²¹²Pb in the g9/2–i11/2–j15/2 shell model with a quadrupole force, spin 2

²¹²Pb is modelled as four neutrons outside an inert ²⁰⁸Pb core, in the finite basis of the orbits 1g9/2, 0i11/2 and 0j15/2 at ε = 0, 0.8 and 1.4 MeV. They interact only through the force −0.005 MeV·(r₁r₂/b²)² P₂(cos θ₁₂) between distinct nucleons, for oscillator orbitals of length b. Bound E, the lowest of the 157 levels with spin I = 2 and either parity.

Bounds are rounded outwards (lower ones down, upper ones up). Gaps come from the printed numbers.

Diagonal elements of the interaction V, in MeV:
g9/2–g9/2, J = 0, 2, 4, 6, 8: −0.068, −0.044, −0.001, 0.033, 0.012
g9/2–i11/2, J = 1…10: −0.065, −0.052, −0.033, −0.013, 0.009, 0.025, 0.036, 0.030, 0.008, −0.038
g9/2–j15/2, J = 3…12: −0.070, −0.048, −0.024, −0.0002, 0.020, 0.035, 0.040, 0.031, 0.003, −0.048
i11/2–i11/2, J = 0, 2, 4, 6, 8, 10: −0.069, −0.052, −0.018, 0.018, 0.035, 0.004
i11/2–j15/2, J = 2…13: −0.074, −0.059, −0.042, −0.023, −0.003, 0.016, 0.030, 0.039, 0.038, 0.026, −0.003, −0.050
j15/2–j15/2, J = 0, 2, 4, 6, 8, 10, 12, 14: −0.089, −0.077, −0.050, −0.015, 0.020, 0.043, 0.038, −0.012
Between J = 0 pairs in g9/2, i11/2, j15/2, V ≈ [−0.068, −0.002, 0; −0.002, −0.069, 0; 0, 0, −0.089].

Average over all determinants of (g9/2)⁴. Pair counts times means of the unrounded V are 6·0.008 for g9/2–g9/2. With Σε = 0, this centroid, taken without regard to spin, is 0.05.

H is the sum over 6 pairs of V + (ε₁ + ε₂)/3, whose lowest eigenvalues are at least −0.069 (J = 0⁺), −0.045 (J = 2⁺), −0.002 (J = 4⁺) and 0.012 (J = 8⁺). So E ≥ 6·(−0.069) ≥ −0.42. By Yang's bound one pair state holds at most 4·36/(2·38) = 36/19 pairs, so filling the multiplets gives E ≥ (36/19)·(−0.069) + (78/19)·(−0.045) ≥ −0.32.

Minimizing ⟨H⟩ over two-body density matrices that obey necessary conditions gives a lower bound. Coupled to good angular momentum, the matrix has 91 entries, with ⟨I²⟩ = 6 (which fixes the spin only on average). D, Q and G require ⟨O†O⟩ ≥ 0 for O = aa, a†a† and a†a, and T1 and T2 require ⟨O†O + OO†⟩ ≥ 0 for a†a†a† and a†a†a, in blocks labelled by the rank and parity of O. Where a row's optimum clearly violates a block not yet imposed, one is named.
conditions | blocks, largest size | E ≥ | gap | violated eigenvalue | time
D | 25, 4 | −0.182 | 115% | G(3⁺): −0.51 | 40 ms
DQ | 50, 4 | −0.182 | 115% | G(3⁺): −0.51 | 0.1 s
DG | 53, 5 | −0.104 | 43% | T2(15/2⁺): −0.17 | 0.1 s
DQG | 78, 5 | −0.104 | 43% | T2(15/2⁺): −0.17 | 0.2 s
+T1 | 117, 24 | −0.087 | 27% | T2(3/2⁺): −0.10 | 0.8 s
+T2 | 160, 73 | −0.074 | 15% | – | 9.5 s
From above, diagonalization in the better parity sector (1,873 states, 0.1 s) gives −0.058. So −0.074 ≤ E ≤ −0.058 MeV, with the lower bound from the +T2 row, whose own certificate isn't printed. Gaps to that upper bound are shares of 0.108 MeV, the trial state's gain below the centroid.

In the trial state, the DQG certificate's squares make up its gap of 0.046 MeV (G 65%, D 35%). Of its 28 G blocks, this matters most. Listed, from unrounded values, are the lowest eigenvalue at the DQ optimum, the MeV lost if the block is dropped, and its squares' value in the trial state.
block | eigenvalue | loss | value
(3⁺) | −0.51 | 0.023 | 0.03

The orbits' occupations (uncertified), and the number of pairs in the fullest J = 0 state:
optimum | g9/2 | i11/2 | j15/2 | pairs
DQ | 4.00 | <0.001 | <0.001 | 3.17
DQG | 4.00 | <0.001 | <0.001 | <0.001
+T1 | 4.00 | <0.001 | <0.001 | 0.64
+T2 | 4.00 | <0.001 | <0.001 | 1.35
diagonalization | 4.00 | <0.001 | 0 | 0.56

With ⟨H⟩ ≤ −0.05 added, the last rung proves that the lowest state has, on average, 3.95 to 4.00 nucleons in g9/2, 0.00 to 0.05 in i11/2 and 0.00 to 0.03 in j15/2.